Five impenetrable particles of unequal masses

Point particles of masses 1, 1, 6, 6 and 1 keep that order in a hard box of length 1. H = −Σ(1/mᵢ)∂ᵢ², and ψ vanishes at every contact, so this is a billiard in a 5-simplex. Bound its ground energy E, in units of π².

Bounds are rounded outwards (lower ones down, upper ones up). Percentages come from the printed bounds.

Equal masses m are free fermions with E = 55/m, and adding mass lowers E, so 55/6 ≤ E ≤ 55.

Let s₀, …, s₅ be the gaps. Their product φ is positive, and its local energy Hφ/φ, whose minimum is a lower bound (Barta), is 2/(s₀s₁) + 2/(s₁s₂) + 1/(3s₂s₃) + 1/(3s₃s₄) + 2/(s₄s₅). Apply AM–GM with the weights (7, 6, 3, 2, 8)/26. The resulting monomial is least at s = (7, 13, 9, 5, 10, 8)/52, so π²E ≥ 8×26³/(5⁵·6⁶·7¹⁴·8¹⁶·9⁹·10¹⁰·12²·13¹³·18³)^(1/26), or E ≥ 21.33.

Dropping the kinetic energy of every (k + 1)-th particle turns it into a wall that may stand anywhere. A block between walls costs e/length², and by Hölder the blocks together cost at least (Σ∛e)³. Unequal blocks are triangles and tetrahedra, certified by finite elements. Their e and all cube roots are rounded down.

k | frozen particles | blocks' masses and e | cost
1 | 1, 3, 5 | (1) 1; (6) 1/6 | (1 + 0.550)³ ≥ 3.723
1 | 2, 4 | (1) 1; (6) 1/6; (1) 1 | (1 + 0.550 + 1)³ ≥ 16.58
2 | 1, 4 | (1, 6) 2.475; (1) 1 | (1.352 + 1)³ ≥ 13.01
2 | 2, 5 | (1) 1; (6, 6) 5/6 | (1 + 0.941)³ ≥ 7.312
2 | 3 | (1, 1) 5; (6, 1) 2.475 | (1.709 + 1.352)³ ≥ 28.68
3 | 1, 5 | (1, 6, 6) 5.220 | (1.734)³ ≥ 5.213
3 | 2 | (1) 1; (6, 6, 1) 5.220 | (1 + 1.734)³ ≥ 20.43
3 | 3 | (1, 1) 5; (6, 1) 2.475 | (1.709 + 1.352)³ ≥ 28.68
3 | 4 | (1, 1, 6) 8.718; (1) 1 | (2.058 + 1)³ ≥ 28.59

Each particle moves in k of its k + 1 rows, so E ≥ 3.723 + 16.58 ≥ 20.30, E ≥ (13.01 + 7.312 + 28.68)/2 ≥ 24.50 and E ≥ (5.213 + 20.43 + 28.68 + 28.59)/3 ≥ 27.63. From above, try Πsᵃ, with a power a for each gap.

gap | adjacent Σ1/m | a | Σ(1/m)/(2a − 1) | mean s
s₀ | 1 | 3/2 | 1/2 | 4/23.5 = 0.170
s₁ | 1 + 1 = 2 | 7/4 | 4/5 | 4.5/23.5 = 0.191
s₂ | 1 + 1/6 = 7/6 | 3/2 | 7/12 | 4/23.5 = 0.170
s₃ | 1/6 + 1/6 = 1/3 | 1 | 1/3 | 3/23.5 = 0.128
s₄ | 1/6 + 1 = 7/6 | 3/2 | 7/12 | 4/23.5 = 0.170
s₅ | 1 | 3/2 | 1/2 | 4/23.5 = 0.170

With Σ(2a + 1) = 23.5 and the fourth column's sum, Dirichlet's integral gives π²E ≤ 22.5×21.5×(33/10)/4. A polynomial factor improves on it:

degree | terms | E ≤ | excess over 28.68 | time
0 | 1 | 40.44 | 41% | 5 ms
1 | 6 | 40.06 | 40% | 5 ms
2 | 21 | 36.50 | 27% | 6 ms
3 | 56 | 35.77 | 25% | 10 ms

So 28.68 ≤ E ≤ 35.77, where the lower bound is the cost of freezing particle 3, since each row is a bound by itself. The last trial state has the mean gaps (0.168, 0.209, 0.176, 0.118, 0.169, 0.160).